Order of two Bloch levels at M in a hexagonal lattice with plane group p31m

A particle in the infinite continuum has H = −∇² + V, with

V = 0.5 C₁ + 0.3 C₂ + 0.2 C₃
C₁ = cos(2x − y) + cos(x − 2y) + cos(x + y)
C₂ = cos 2x + cos 2y + cos(2x − 2y)
C₃ = sin(3x − 2y) + sin(3x − y) − sin(2x − 3y) − sin(2x + y) − sin(x − 3y) − sin(x + 2y)

The coordinates are the phases bᵢ·r of the cell's reciprocal basis, so ∇² = ∂x² + ∂x∂y + ∂y², with energies in units of ħ²b₁²/2m. Reciprocal vectors G = (h, j) have integer entries, and |G|² = h² + hj + j².

At Bloch vector k = (1/2, 0), sector A is odd under (x, y) → (−x, −x + y). Sector B is even under (−x, −x + y). Bound their lowest levels, E_A and E_B, and Δ = E_B − E_A.

Bounds are rounded outwards (lower ones down, upper ones up), and each term in a sum's upper bound is rounded up. Percentages and bounds on Δ come from the printed numbers.

Term by term V ≥ −(0.5×3 + 0.3×3 + 0.2×6) = −3.6, and subdividing the cell proves V ≥ v = −1.61.

Sector A has symmetrized waves of kinetic energy 0.25, 1.75, 1.75, …, of which twelve are needed.

function | kinetic energy t | mean square
f₁ = sin(x/2) | 0.25 | 1/2
f₂ = sin(3x/2 − y) + sin(x/2 + y) | 1.75 | 1
f₃ = sin(3x/2) | 2.25 | 1/2
f₄ = sin(3x/2 − 2y) − sin(x/2 − 2y) | 3.25 | 1
f₅ = cos(5x/2 − y) − cos(3x/2 + y) | 4.75 | 1
f₆ = sin(5x/2 − y) + sin(3x/2 + y) | 4.75 | 1
f₇ = cos(5x/2 − 2y) − cos(x/2 + 2y) | 5.25 | 1
f₈ = sin(5x/2 − 2y) + sin(x/2 + 2y) | 5.25 | 1
f₉ = sin(5x/2) | 6.25 | 1/2
f₁₀ = cos(5x/2 − 3y) − cos(x/2 − 3y) | 7.75 | 1
f₁₁ = cos(7x/2 − 2y) − cos(3x/2 + 2y) | 9.25 | 1
f₁₂ = cos(7x/2 − y) − cos(5x/2 + y) | 9.75 | 1

C₁f₁ = −(1/2) f₂ + (1/2) f₄ + (1/2) f₆
C₂f₁ = −(1/2) f₃ − (1/2) f₄ + (1/2) f₈ + (1/2) f₉
C₃f₁ = (1/2) f₅ + (1/2) f₇ + (1/2) f₁₀ − (1/2) f₁₁ − (1/2) f₁₂
Vf₁ = −0.25 f₂ − 0.15 f₃ + 0.1 f₄ + 0.1 f₅ + 0.25 f₆ + 0.1 f₇ + 0.15 f₈ + 0.15 f₉ + 0.1 f₁₀ − 0.1 f₁₁ − 0.1 f₁₂

So f₁ has energy θ = 0.25, and squared couplings (after normalization) w₂ = 0.25²×2 = 0.125, w₃ = 0.15² = 0.0225, w₄ = 0.1²×2 = 0.02, w₅ = 0.1²×2 = 0.02, w₆ = 0.25²×2 = 0.125, w₇ = 0.1²×2 = 0.02, w₈ = 0.15²×2 = 0.045, w₉ = 0.15² = 0.0225, w₁₀ = 0.1²×2 = 0.02, w₁₁ = 0.1²×2 = 0.02 and w₁₂ = 0.1²×2 = 0.02. W = V − v is nonnegative with mean 1.61 in f₁, so Cauchy–Schwarz gives W ≥ |Wf₁⟩⟨Wf₁|/⟨f₁, Wf₁⟩ (Aronszajn). This rank-one term lifts the lowest level of −∇² + v from −1.36 to at least E, for any E between that and the next level, 0.14, at which Σ w/(t + v − E) ≤ 1.61²/(E + 1.36) − 1.61. At E = −0.16 the left side is 0.125/0.3 + 0.0225/0.8 + 0.02/1.8 + 0.145/3.3 + 0.065/3.8 + 0.0225/4.8 + 0.02/6.3 + 0.02/7.8 + 0.02/8.3 ≤ 0.417 + 0.029 + 0.012 + 0.044 + 0.018 + 0.005 + 0.004 + 0.003 + 0.003 = 0.535 and the right is at least 0.55, so E_A ≥ −0.16. V averages 0.1 in f₂, so f₁ + u f₂ has energy (0.25 − u + 3.7 u²)/(1 + 2 u²), and u = 0.15 gives E_A ≤ 0.18.

Sector B starts at t = 0.25, 0.75, 0.75, …, of which 13 are needed.

function | t | mean square
g₁ = cos(x/2) | 0.25 | 1/2
g₂ = cos(3x/2 − y) + cos(x/2 + y) | 1.75 | 1
g₃ = cos(3x/2) | 2.25 | 1/2
g₄ = cos(3x/2 − 2y) + cos(x/2 − 2y) | 3.25 | 1
g₅ = cos(5x/2 − y) + cos(3x/2 + y) | 4.75 | 1
g₆ = sin(5x/2 − y) − sin(3x/2 + y) | 4.75 | 1
g₇ = cos(5x/2 − 2y) + cos(x/2 + 2y) | 5.25 | 1
g₈ = sin(5x/2 − 2y) − sin(x/2 + 2y) | 5.25 | 1
g₉ = cos(5x/2) | 6.25 | 1/2
g₁₀ = sin(3x/2 − 3y) | 6.75 | 1/2
g₁₁ = sin(5x/2 − 3y) + sin(x/2 − 3y) | 7.75 | 1
g₁₂ = sin(7x/2 − 2y) − sin(3x/2 + 2y) | 9.25 | 1
g₁₃ = sin(7x/2 − y) − sin(5x/2 + y) | 9.75 | 1

C₁g₁ = (1/2) g₂ + (1/2) g₄ + (1/2) g₅
C₂g₁ = (1/2) g₃ + (1/2) g₄ + (1/2) g₇ + (1/2) g₉
C₃g₁ = (1/2) g₆ + (1/2) g₈ − g₁₀ − (1/2) g₁₁ + (1/2) g₁₂ + (1/2) g₁₃
Vg₁ = 0.25 g₂ + 0.15 g₃ + 0.4 g₄ + 0.25 g₅ + 0.1 g₆ + 0.15 g₇ + 0.1 g₈ + 0.15 g₉ − 0.2 g₁₀ − 0.1 g₁₁ + 0.1 g₁₂ + 0.1 g₁₃

Here θ = 0.25, and w₂ = 0.25²×2 = 0.125, w₃ = 0.15² = 0.0225, w₄ = 0.4²×2 = 0.32, w₅ = 0.25²×2 = 0.125, w₆ = 0.1²×2 = 0.02, w₇ = 0.15²×2 = 0.045, w₈ = 0.1²×2 = 0.02, w₉ = 0.15² = 0.0225, w₁₀ = 0.2² = 0.04, w₁₁ = 0.1²×2 = 0.02, w₁₂ = 0.1²×2 = 0.02 and w₁₃ = 0.1²×2 = 0.02. Now W has mean 1.61, and E = −0.87 lies between −1.36 and −0.86. The sum is 0.125/1.01 + 0.0225/1.51 + 0.32/2.51 + 0.145/4.01 + 0.065/4.51 + 0.0225/5.51 + 0.04/6.01 + 0.02/7.01 + 0.02/8.51 + 0.02/9.01 ≤ 0.124 + 0.015 + 0.128 + 0.037 + 0.015 + 0.005 + 0.007 + 0.003 + 0.003 + 0.003 = 0.340, against 1.61²/0.49 − 1.61 ≥ 3.68, so E_B ≥ −0.87. V averages 0 in g₄, so g₁ + u g₄ has energy (0.25 + 1.6 u + 6.5 u²)/(1 + 2 u²), and u = −0.13 gives E_B ≤ 0.15.

So far −1.05 ≤ Δ ≤ 0.31, which leaves the order open. Now let P project on a sector's n functions of least kinetic energy, listed above or not. Ritz's upper bound ignores the rest. Schur's lower bound keeps the couplings to them, but lowers V to −1.61 among them. Aronszajn's lowers W = V + 1.61 ≥ 0 to WP(PWP)⁻¹PW, and also bounds the second level, which Temple's inequality needs.

sector | n | Ritz (upper) | Schur | Aronszajn | Temple | (upper − best lower)/splitting | time
A | 1 | 0.25 | −0.22 | −0.16 | no bound | 719% | 3 ms
A | 3 | 0.18 | 0.03 | 0.05 | −0.63 | 228% | 3 ms
A | 8 | 0.129 | 0.081 | 0.084 | −0.070 | 79% | 4 ms
A | 19 | 0.09451 | 0.09397 | 0.09398 | 0.08770 | 0.93% | 4 ms
A | 43 | 0.0940380 | 0.0940317 | 0.0940317 | 0.0938936 | 0.011% | 7 ms
A | 95 | 0.09403203 | 0.09403201 | 0.09403201 | 0.09403194 | 3.5×10⁻⁵% | 16 ms
B | 1 | 0.25 | −0.87 | −0.87 | no bound | 1963% | 3 ms
B | 3 | 0.25 | −0.35 | −0.23 | no bound | 841% | 3 ms
B | 8 | 0.091 | 0.016 | 0.023 | −0.991 | 119% | 4 ms
B | 19 | 0.0408 | 0.0363 | 0.0364 | −0.0820 | 7.7% | 4 ms
B | 45 | 0.037004 | 0.036982 | 0.036983 | 0.035577 | 0.037% | 7 ms
B | 103 | 0.03698440 | 0.03698439 | 0.03698438 | 0.03698419 | 1.8×10⁻⁵% | 18 ms

Hence −0.05704764 ≤ Δ ≤ −0.05704761, and B is lower. Among all the levels at this k (uncertified), E_A is band 2 and E_B is band 1.

First-order perturbation theory gives Δ = 0, missing the splitting. Second order gives 0.25 − 0.125/1.5 − 0.0225/2 − 0.02/3 − 0.145/4.5 − 0.065/5 − 0.0225/6 − 0.02/7.5 − 0.02/9 − 0.02/9.5 ≈ 0.0928 for A, which is provably too low, by about 2.2% of |Δ|. For B it gives 0.25 − 0.125/1.5 − 0.0225/2 − 0.32/3 − 0.145/4.5 − 0.065/5 − 0.0225/6 − 0.04/6.5 − 0.02/7.5 − 0.02/9 − 0.02/9.5 ≈ −0.0134, which is provably too low, by about 88% of |Δ|.

Against E_B ≈ 0.0370, at n = 8 the Ritz value, 0.0901, is 0.0531 too high and the Schur bound, 0.0166, is 0.0204 too low. The omitted part of the state has mean kinetic energy 5.6 and mean potential −0.3 (uncertified), where the bound assumes −1.61. Giving every omitted function the least of their kinetic energies, 4.75, makes the Schur bound −0.0064, which multiplies its error by 2.1. Using the floor −3.6 instead makes the Schur bound −0.0885, which multiplies its error by 6.2.